Glauber dynamics of a lattice gas on the cubic lattice

Every site of the cubic lattice (each site has 6 neighbours) has a particle (●) or none (○). A configuration's weight has a factor 1/3 per bond with both ends occupied and 2/3 per particle. At rate 1 each site is redrawn given the rest. Bound the generator's least nonzero decay rate Δ, for all large periodic systems whose sides are multiples of 6 cells.

All bounds and ranges are rounded outwards (lower limits down, upper ones up). The percentage width comes from the printed bounds.

Dobrushin's bound. A one-site difference between two coupled copies heals at rate 1. It spreads to a neighbour no faster than its influence, the total variation by which it changes that neighbour's law. So Δ ≥ 1 − Σ influence. Throughout, outside neighbours are treated as independent, even if shared or adjacent, which only adds cases. A site's law, as one neighbour (the partner) changes, with one row for each value of its odds:
other neighbours | odds ●:○ without the partner | P(●) if the partner is ●, ○ | influence (decimals rounded up)
●●●●● | 2:729 | 2/2189, 2/731 | 0.0019
●●●●○ | 2:243 | 2/731, 2/245 | 0.0055
●●●○○ | 2:81 | 2/245, 2/83 | 324/20335
●●○○○ | 2:27 | 2/83, 2/29 | 108/2407
●○○○○ | 2:9 | 2/29, 2/11 | 36/319
○○○○○ | 2:3 | 2/11, 2/5 | 12/55
Here 1 − (6·12/55) is −17/55, so it fails.

Pairs. Minus the generator is a sum H of projectors hₓ = 1 − (conditional average over site x), which commute unless adjacent, so H² ≥ H + Σ{h,h′} over bonds. Also {h,h′} ≥ −c(h + h′), with c the two sites' maximal correlation given the rest. The largest distinct values:
their odds without each other | joint weights | c²
2:3, 2:3 | [[4,18], [18,27]] | 216²/(22·45·22·45) = 144/3025
So the largest c equals the largest influence, and this gains nothing on Dobrushin.

The coefficient of h may depend on the other sites, which h leaves alone. An exact check shows {h,h′} + ah + a′h′ ≥ 0 with these a, listed by the site's odds without its partner, for partner ●, ○:
2:729 → −0.071, 0.204; 2:243 → 0.138, 0.006; 2:81 → 0.223, 0.015; 2:27 → 0.286, 0.039; 2:9 → 0.373, 0.091; 2:3 → 0.444, 0.15
Over its bonds, a site's a add up to −6·0.071 = −0.426 amid ●●●●●●; 0.204 + 5·0.138 = 0.894 amid ●●●●●○; 2·0.006 + 4·0.223 = 0.904 amid ●●●●○○; 3·0.015 + 3·0.286 = 0.903 amid ●●●○○○; 4·0.039 + 2·0.373 = 0.902 amid ●●○○○○; 5·0.091 + 0.444 = 0.899 amid ●○○○○○; 6·0.15 = 0.9 amid ○○○○○○. The largest possible sum is 0.904, so Δ ≥ 0.096.

Clusters. A semidefinite program shares the products in H² among the bonds and the connected sets of k sites, so that each set's Σb{h,h′} + Σah is ≥ 0 for every boundary. Then Δ ≥ 1 − Σa, summed over the sets that contain a site.
k | shapes | boundary cases | Δ ≥ (each a constant) | Δ ≥ (each a depends on the neighbours) | unknowns in the latter | seconds
2 | 1 | 21 | fails (≈ −0.31) | 0.101 | 12 | 0.03
3 | 1 | 126 | fails (≈ −0.19) | 0.130 | 41 | 0.3
4 | 3 | 830 | fails (≈ −0.077) | 0.150 | 95 | 10
Without the positive products of non-neighbours, k = 4 gives 0.121.

Upper bound. Δ ≤ ⟨H²⟩/⟨H⟩ for any test function. Take Σεₓuₓ, with u = 1, 0 on ●, ○ and ε alternating in sign. With dₓ = hₓuₓ, the ratio is 1 + 2Σ_bonds Re(ε*ε′)⟨dd′⟩/Σ_sites |ε|²⟨d²⟩. Each average lies between its extremes over all boundary conditions of a surrounding patch:
patch | ⟨d²⟩ | ⟨dd′⟩ | Δ ≤
12 sites (0.02 s) | 0.074 to 0.234 | 0.008 to 0.0448 | 0.795
14 sites (0.03 s) | 0.075 to 0.229 | 0.0081 to 0.0441 | 0.788
20 sites (0.8 s) | 0.075 to 0.209 | 0.0082 to 0.0404 | 0.765
Per cell, the last is 1 + (−6·0.0082)/(0.209). So 0.150 ≤ Δ ≤ 0.765, a width of 80% of the upper bound.